Bounds on the spread of a π₁ hole in 2-cyanothiophene

2-Cyanothiophene, C₅H₃NS, is the planar ring S–C(CN)–CH–CH–CH, numbered 1 to 5 in that order, with C6–N7 on C2. The ring atoms lie on a circle in the yz plane, with z pointing from its centre to S1 and numbers increasing from +z towards +y, and outside bonds are radial. It has S1–C2 = 1.73, C2–C3 = 1.40, C3–C4 = 1.41, C4–C5 = 1.39, C5–S1 = 1.71, C2–C6 = 1.41, C6–N7 = 1.16 and C–H = 1.09 Å. Ĥ is the Coulomb Hamiltonian of 8 π electrons (48 more are frozen) in 7 orbitals: π₁² π₂² π₃² π₄² of Hartree–Fock (RHF) in cc-pVDZ, and the 3 virtual π combinations closest to the STO-3G space. Its rounded integrals define a finite-basis problem, not the continuum one. Energies are in eV, with totals counted from E(RHF) = −643.044 Eh. The Fock levels are π₁ −15.52 (25% on C2), π₂ −13.37 (36% on N7), π₃ −10.09 (52% on S1), π₄ −9.46 (33% on C2), π₅ 3.82 (26% on C5), π₆ 8.09 (40% on C4) and π₇ 10.97 (37% on C6). Percentages are uncertified weights of orbitals on atoms and, below, of vectors in excitations i → a of the RHF determinant (only the largest are listed).

ψ is the lowest of 490 ¹A′ states (in Cs). An electron is suddenly removed from π₁. Bound the probability F(t) that the ion is left less than t above ψ, from k Lanczos steps on the normalized hole state. Their diagonal and off-diagonal elements a_k and b_k are fixed by its first 2k energy moments (ψ comes from an untimed, verified diagonalization). Bounds are rounded outwards. Widths are taken from the printed bounds; other table entries, intermediate steps and diagnostics use unrounded values.

The π₁ spin orbital has occupation 0.9870, and its hole spreads over 784 ²A″ states with mean a₁ = 15.754, against Koopmans' 15.52. The variance, b₁² = 3.046², is 20% π₂ π₄ → π₅, 19% π₃² → π₅ and 9.1% π₃ π₄ → π₆. By Cantelli, F(12) ≤ 3.046²/(3.046² + 3.754²) < 0.398 and F(24) ≥ 8.246²/(3.046² + 8.246²) ≈ 0.879.

With a₂ = 22.115 and b₂ = 7.099, the orthonormal polynomials at t = 18 are p₁ = 2.246/3.046 = 0.7374 and p₂ = (−4.115×0.7374 − 3.046)/7.099 = −0.8565. So a line at 18 can hold at most 1/(1 + 0.7374² + 0.8565²) ≈ 0.440. It does so when the Lanczos matrix is extended to 3×3 with the diagonal element 18 − 7.099×0.7374/(−0.8565) ≈ 24.1, which gives the rounded weights 0.5422 at 13.4, 0.4391 at 18 and 0.0188 at 30.6. By the Chebyshev–Markov–Stieltjes inequalities, its weight below t, without and with that line, encloses the true one: F(18) is in [0.542, 0.982]. No gap is needed.

The chain goes on with (a, b) = (31.6, 8.6), (36.7, 13.3), …, and 32 steps take 39 ms. The table bounds F(t), and its last row the most that any cell of a fine partition of the energy axis can hold:
t | k = 1 | k = 2 | k = 4 | k = 8 | k = 16 | k = 32
12 | [0, 0.398] | [0, 0.234] | [0, 0.061] | [0, 0.034] | [0, 0.013] | [0, 0.001]
14 | [0, 0.752] | [0, 0.723] | [0.001, 0.712] | [0.019, 0.687] | [0.046, 0.671] | [0.249, 0.662]
15 | [0, 0.943] | [0.006, 0.921] | [0.284, 0.780] | [0.412, 0.732] | [0.598, 0.689] | [0.660, 0.665]
16 | [0.006, 1] | [0.160, 0.958] | [0.479, 0.822] | [0.563, 0.760] | [0.653, 0.697] | [0.670, 0.683]
17 | [0.143, 1] | [0.380, 0.972] | [0.564, 0.877] | [0.618, 0.807] | [0.666, 0.719] | [0.678, 0.691]
18 | [0.352, 1] | [0.542, 0.982] | [0.615, 0.941] | [0.648, 0.889] | [0.671, 0.805] | [0.681, 0.753]
20 | [0.660, 1] | [0.721, 0.995] | [0.739, 0.992] | [0.784, 0.986] | [0.860, 0.975] | [0.921, 0.964]
24 | [0.879, 1] | [0.881, 1] | [0.945, 0.997] | [0.962, 0.994] | [0.971, 0.990] | [0.977, 0.988]
any one line | ≤ 1 | ≤ 0.92 | ≤ 0.72 | ≤ 0.67 | ≤ 0.63 | ≤ 0.62

Diagonalization (uncertified) finds the main lines 0.044 at 12.57 (66% π₂ hole), 0.62 at 13.98 (58% π₁ hole), 0.080 at 18.75 (12% π₃ π₄ → π₅) and 0.12 at 19.08 (14% π₃ π₄ → π₆). The widest interval left, at t = 14, is 0.02 eV from the line at 13.98. By k = 32, at least 38% of the π₁ hole is provably outside its strongest line.

For each hole, the same bounds on F at a window's two ends bound the weight in it:
hole | occupation | a₁ | b₁ | k | heaviest Ritz line | window | weight in it
π₁ | 0.987 | 15.75 | 3.05 | 32 | 0.616 at 13.98 | 12 to 16 | [0.669, 0.682]
π₂ | 0.976 | 13.99 | 2.77 | 32 | 0.694 at 12.57 | 11 to 15 | [0.763, 0.765]
π₃ | 0.984 | 10.32 | 2.91 | 32 | 0.936 at 9.66 | 8 to 12 | [0.943, 0.944]
π₄ | 0.959 | 10.19 | 3.22 | 32 | 0.913 at 9.34 | 7 to 11 | [0.919, 0.920]